Quantum free energy of scalar vibrations on a two-dimensional net with coordination 4 and 5 at T = 1/10

The infinite net has sites A, B and C in each cell (r₁,r₂). The bonds are A–A(0,1), A–B, A–C(−1,−1), B–B(0,1), B–C, B–C(1,0), C–C(0,1) and their translates, where a bare letter means cell 0. Each site has one displacement u, with mass 1 on A and 2 on B, C. Bonds have energy ½κ(u − u′)², with κ = 1 on every bond. With ħ and Boltzmann's constant 1, bound W, the excess of the quantum over the classical free energy per mode.

Bounds are rounded outwards (lower ones down, upper ones up), and the gaps between them come from the printed numbers.

W is the mean of g = T ln(sinh y/y), y = 5√x, over the eigenvalues x = ω² of D, the matrix of force constants with each row divided by the mass of its site. As a sum of T ln(1 + x/ν²) over Matsubara frequencies ν, g(x) has derivatives of alternating sign. The absolute entries of D map the site weights (4, 1, 1) to (26, 13/2, 13/2), at most 13/2 times as much, so x ≤ 13/2.

Site A has two springs to mass 2 and two springs to mass 1, so Dᵢᵢ = 4 and (D²)ᵢᵢ = 4² + 2×1/2 + 2×1 = 19.
Each of the two sites B and C has four springs to mass 2 and one spring to mass 1, so Dᵢᵢ = 5/2 and (D²)ᵢᵢ = (5/2)² + 4×1/4 + 1/2 = 31/4.

For k = 0, 1, …, the moments mₖ = ⟨xᵏ⟩ begin 1, 3, 23/2, 205/4, 2023/8, 21393/16, 237047/32, 2710977/64. The means of (13/2 − x)xᵏ begin 7/2, 8, 47/2, 321/4, 2453/8, 20531/16.

A Gauss, Radau or Lobatto rule replaces the spectrum by a few weighted nodes with the same moments up to order K, fixing none, one or both ends of x's range as nodes. The others are the roots of a polynomial that is orthogonal under the weight which vanishes at those ends. The rule integrates a Hermite interpolant of g, whose remainder has one sign, so rules with a node at 0 give lower bounds and the others upper bounds.
K = 1: Lobatto gives (7/13) g(0) + (6/13) g(13/2), so W ≥ 0.438.
   Gauss gives g(3), so W ≤ 0.581.
K = 2: Radau gives (5/23) g(0) + (18/23) g(23/6), so W ≥ 0.533.
   Radau gives (49/59) g(16/7) + (10/59) g(13/2) ≈ 0.4022 + 0.1612, so W ≤ 0.564.
K = 3: Lobatto gives (73/611) g(0) + 0.7645 g(47/16) + (86/741) g(13/2) ≈ 0 + 0.438 + 0.110, so W ≥ 0.548.
   Gauss, from the roots of 10x² − 67x + 86, gives 0.6081 g((67 − √1049)/20) + 0.3919 g((67 + √1049)/20) ≈ 0.2433 + 0.3152, so W ≤ 0.559.
K = 4: Radau, from the roots of 86x² − 677x + 1126, gives (42/563) g(0) + 0.670063 g(2.38703) + 0.25534 g(5.4851) ≈ 0 + 0.33419 + 0.21848, so W ≥ 0.5526.
   Radau, from the roots of 146x² − 743x + 718, gives 0.40610 g(1.2968) + 0.51223 g(3.7922) + (168/2057) g(13/2) ≈ 0.1324 + 0.3467 + 0.0777, so W ≤ 0.5568.
K = 5: Lobatto, from the roots of 718x² − 4537x + 6125, gives 0.05060 g(0) + 0.53317 g(1.9546) + 0.3501 g(4.364) + 0.06615 g(13/2) ≈ 0 + 0.23207 + 0.25928 + 0.06290, so W ≥ 0.5542.
   Gauss, from the roots of 112x³ − 1114x² + 3023x − 1998, gives 0.2703 g(0.9799) + 0.55968 g(3.1066) + 0.170042 g(5.85985) ≈ 0.07182 + 0.33264 + 0.15163, so W ≤ 0.5561.
K = 6: Radau, from the roots of 11988x³ − 132878x² + 430946x − 392449, gives 0.03395 g(0) + 0.38058 g(1.5413) + 0.44653 g(3.5355) + 0.13894 g(6.0074) ≈ 0 + 0.14038 + 0.28879 + 0.12582, so W ≥ 0.55499.
   Radau, from the roots of 16116x³ − 137140x² + 317143x − 173618, gives 0.20031 g(0.79552) + 0.53838 g(2.7018) + 0.21002 g(5.0122) + 0.05129 g(13/2) ≈ 0.04550 + 0.29175 + 0.16981 + 0.04877, so W ≤ 0.55583.

Gaps are relative to the last row's midpoint, W ≈ 0.556, and some odd K are skipped.
K | W ≥ | W ≤ | gap/W
6 | 0.55499 | 0.55583 | 0.15%
7 | 0.55523 | 0.55567 | 0.079%
8 | 0.55537 | 0.55560 | 0.041%
10 | 0.555469 | 0.555533 | 0.012%
12 | 0.555494 | 0.555514 | 0.0036%
14 | 0.5555017 | 0.5555079 | 0.0011%
16 | 0.5555041 | 0.5555062 | 0.00038%
18 | 0.55550487 | 0.55550554 | 0.00012%
19 | 0.55550503 | 0.55550542 | 7.0×10⁻⁵%
These rules and 20 exact moments took 0.2 s. The Wigner–Kirkwood series begins 5/4 − 575/144 + 128125/4536 − 903125/3456 ≈ −235.8, with growing terms. Over a range of T, K = 8 gives:
T | W ≥ | W ≤
2/5 | 0.267971 | 0.267972
1/5 | 0.417474 | 0.417484
1/10 | 0.55537 | 0.55560
1/20 | 0.65816 | 0.65898
1/40 | 0.7265 | 0.7280

Doubling the mass of every B changes the moments to 1, 31/12, 455/48, 8083/192, 160355/768, …, and K = 19 then gives 0.49293666 ≤ W′ ≤ 0.49293712. The reduced isotopic partition-function ratio r per B has ln r = 3(W − W′)/T, so 1.877037 ≤ ln r ≤ 1.877063, where Bigeleisen and Mayer's first-order formula gives 5.21.